The four lowest ⁴P° levels of Ar¹⁵⁺, by Lehmann's method

Ar¹⁵⁺ has three electrons around a clamped point nucleus of charge Z = 18. In the continuum, H = Σᵢ(pᵢ²/2 − 18/rᵢ) + Σᵢ<ⱼ 1/rᵢⱼ hartree. The sector ⁴P° has spin 3/2, L = 1 and odd parity, with multiplets at E₁ ≤ E₂ ≤ …. Enclose E₁, E₂, E₃ and E₄.

Bounds and ranges are rounded outwards (lower ends down, upper ends up), with c and η rounded up. Gaps and the last table's ranges come from the printed numbers.

For a large nuclear charge Z, first-order perturbation theory gives:
order as Z → ∞ | configuration | energy | at Z = 18
1 | 1s2s2p | −(3/4)Z² + 0.5465Z | −233.16
2 | 96.3% 1s2s3p, 2.5% 1s2p3d and 1.2% 1s2p3s | −(49/72)Z² + 0.3772Z | −213.71
3 | 96.9% 1s2p3s, 2.4% 1s2p3d and 0.7% 1s2s3p | −(49/72)Z² + 0.4026Z | −213.25
4 | 95.1% 1s2p3d, 3.0% 1s2s3p and 1.9% 1s2p3s | −(49/72)Z² + 0.4449Z | −212.49
5 | 98.4% 1s2s4p, 1.0% 1s2p4d and 0.6% 1s2p4s | −(21/32)Z² + 0.2999Z | −207.23

Lehmann's method needs a proved count of the ⁴P° levels below some ρ. Bazley's inequality 1/r₁₂ ≥ P(P r₁₂ P)⁻¹P gives solvable Hamiltonians below H, where P projects on pairs from a set of hydrogenic and compact Slater-type orbitals. All omitted orbitals of each l are lowered to the first of them (marked ≥) and feel no repulsion, so the lowest state that uses one is infinitely degenerate, and caps every bound.
orbitals | states | cap (core + omitted orbitals) | E₁ ≥ | E₂ ≥ | E₃ ≥ | E₄ ≥ | E₅ ≥
no repulsion | – | – | −243 | −220.5 | −220.5 | −220.5 | −212.625
1s–4s, 2p–4p, 3d–4d | 66 | ³S + ≥5p at −205.967 | −234.306 | −214.561 | −214.152 | −213.499 | −207.959
1s–5s, 2p–5p, 3d–4d + 5 compact | 414 | ³P° + ≥5d at −205.035 | −233.495 | −213.961 | −213.529 | −212.993 | −207.441
1s–5s, 2p–5p, 3d–4d + 25 compact | 4464 | ³P° + ≥5d at −204.999 | −233.421 | −213.901 | −213.455 | −212.786 | −207.370
1s–8s, 2p–8p, 3d–4d + 25 compact | 6885 | ³P° + ≥5d at −204.999 | −233.421 | −213.901 | −213.455 | −212.786 | −207.369

From above, 600 Gaussians exp(−Σ aᵢⱼ rᵢ·rⱼ) times one component of a vector u, with u linear in the rᵢ, projected on ⁴P°, give E₁ ≤ −233.40722, E₂ ≤ −213.89289, E₃ ≤ −213.44497 and E₄ ≤ −212.7672. E₁ and E₂ are at least 19 apart; E₂ and E₃ are at least 0.43 apart; E₃ and E₄ are at least 0.65 apart; E₄ and E₅ are at least 5.3 apart. So exactly four levels lie below ρ = −207.369.

If (H − x)(H − ρ)/(H + c) is negative on a j-dimensional trial space, with H + c > 0, at least j levels lie between x and ρ. For normalized Ritz vectors ψᵢ with values Uᵢ, the inverse is needed only on Rᵢ = (H − Uᵢ)ψᵢ, and only from above (Goerisch). Split H into kinetic and potential energy, T + V. In this sector H ≥ −233.421, so a dilation gives 0.75T + V ≥ −233.421/0.75. Hence H + c ≥ 0.25(T + 40) for c = 322 ≥ 0.25 × 40 + 233.421/0.75. Heat kernels then give a matrix η ≥ ⟨Rᵢ,(T + 40)⁻¹Rⱼ⟩. As (ρ + c)/0.25 ≤ 459, level i loses about 459ηᵢᵢ/(ρ − Uᵢ) while that is well below the spacings. Otherwise a higher vector's loss can drag down the levels beneath it. The proved bounds solve the whole 4×4 problem, in ball arithmetic.
25 Gaussians (3.4 s): U = −233.165, −213.580, −212.804, −206.951. The last isn't below ρ, so this count gives no lower bound.
80 Gaussians (9.8 s):
  U₁ = −233.376, ‖R₁‖² = 5230, η₁₁ = 0.0272, proved E₁ ≥ −233.859
  U₂ = −213.852, ‖R₂‖² = 5120, η₂₂ = 0.0382, proved E₂ ≥ −218.33
  U₃ = −213.410, ‖R₃‖² = 5140, η₃₃ = 0.0302, proved E₃ ≥ −216.51
  U₄ = −212.690, ‖R₄‖² = 5260, η₄₄ = 0.0662, proved E₄ ≥ −215.40
250 Gaussians (43 s):
  U₁ = −233.4064, ‖R₁‖² = 1160, loss ≈ 459 × 9.01×10⁻⁴/26.0 = 0.016, proved E₁ ≥ −233.4224
  U₂ = −213.8916, ‖R₂‖² = 1260, loss ≈ 459 × 0.00140/6.52 = 0.099, proved E₂ ≥ −213.9901
  U₃ = −213.443, ‖R₃‖² = 1140, loss ≈ 459 × 0.00140/6.07 = 0.11, proved E₃ ≥ −213.551
  U₄ = −212.764, ‖R₄‖² = 1320, loss ≈ 459 × 0.00357/5.40 = 0.30, proved E₄ ≥ −213.064
600 Gaussians (280 s):
  U₁ = −233.40722, ‖R₁‖² = 367, loss ≈ 459 × 6.12×10⁻⁵/26.0 = 0.0011, proved E₁ ≥ −233.40831
  U₂ = −213.89289, ‖R₂‖² = 365, loss ≈ 459 × 9.09×10⁻⁵/6.52 = 0.0064, proved E₂ ≥ −213.89928
  U₃ = −213.44497, ‖R₃‖² = 372, loss ≈ 459 × 1.03×10⁻⁴/6.08 = 0.0078, proved E₃ ≥ −213.45274
  U₄ = −212.7672, ‖R₄‖² = 488, loss ≈ 459 × 2.69×10⁻⁴/5.40 = 0.023, proved E₄ ≥ −212.7902

Lower bounds with 600 Gaussians, and gaps relative to binding energies of about 34.2, 14.7, 14.3 and 13.6:
method | E₁ | E₂ | E₃ | E₄
comparison Hamiltonian | −233.421 (0.040%) | −213.901 (0.055%) | −213.455 (0.070%) | −212.786 (0.14%)
Lehmann without the weight 1/(H + c) | −305.9 (212%) | −275.5 (419%) | −267.2 (376%) | −246.7 (250%)
one vector, ρ = the next comparison level | −233.40858 (0.0040%) | −213.9821 (0.61%) | −213.5125 (0.47%) | −212.7902 (0.17%)
one vector, ρ = the bound just proved for the level above | −233.40858 (0.0040%) | −213.996 (0.70%) | −213.5129 (0.48%) | −212.7902 (0.17%)
all four vectors together | −233.40831 (0.0032%) | −213.89928 (0.043%) | −213.45274 (0.054%) | −212.7902 (0.17%)
For E₁, moving ρ from −213.901 to −207.369 by including the higher vectors narrows the gap by a factor of 1.2.

The ⁴P° continuum starts at the lowest ³S level of Ar¹⁶⁺, which a separate calculation puts in [−199.1651, −199.1649]. The best enclosures follow, with each binding energy also written as 128/ν². The last two columns are the trial states', and uncertified.
i | Eᵢ | Eᵢ − E₁ | binding | ν | ⟨Σrᵢ⟩ | repulsion
1 | [−233.40831, −233.40722] | 0 | [34.2421, 34.2435] | [1.933374, 1.933414] | 0.728 | 9.347
2 | [−213.89928, −213.89289] | [19.5079, 19.5155] | [14.7277, 14.7344] | [2.94739, 2.94807] | 1.18 | 6.423
3 | [−213.45274, −213.44497] | [19.9544, 19.9634] | [14.2798, 14.2879] | [2.99309, 2.99395] | 1.18 | 6.862
4 | [−212.786, −212.7672] | [20.621, 20.642] | [13.602, 13.622] | [3.0653, 3.0677] | 1.03 | 7.454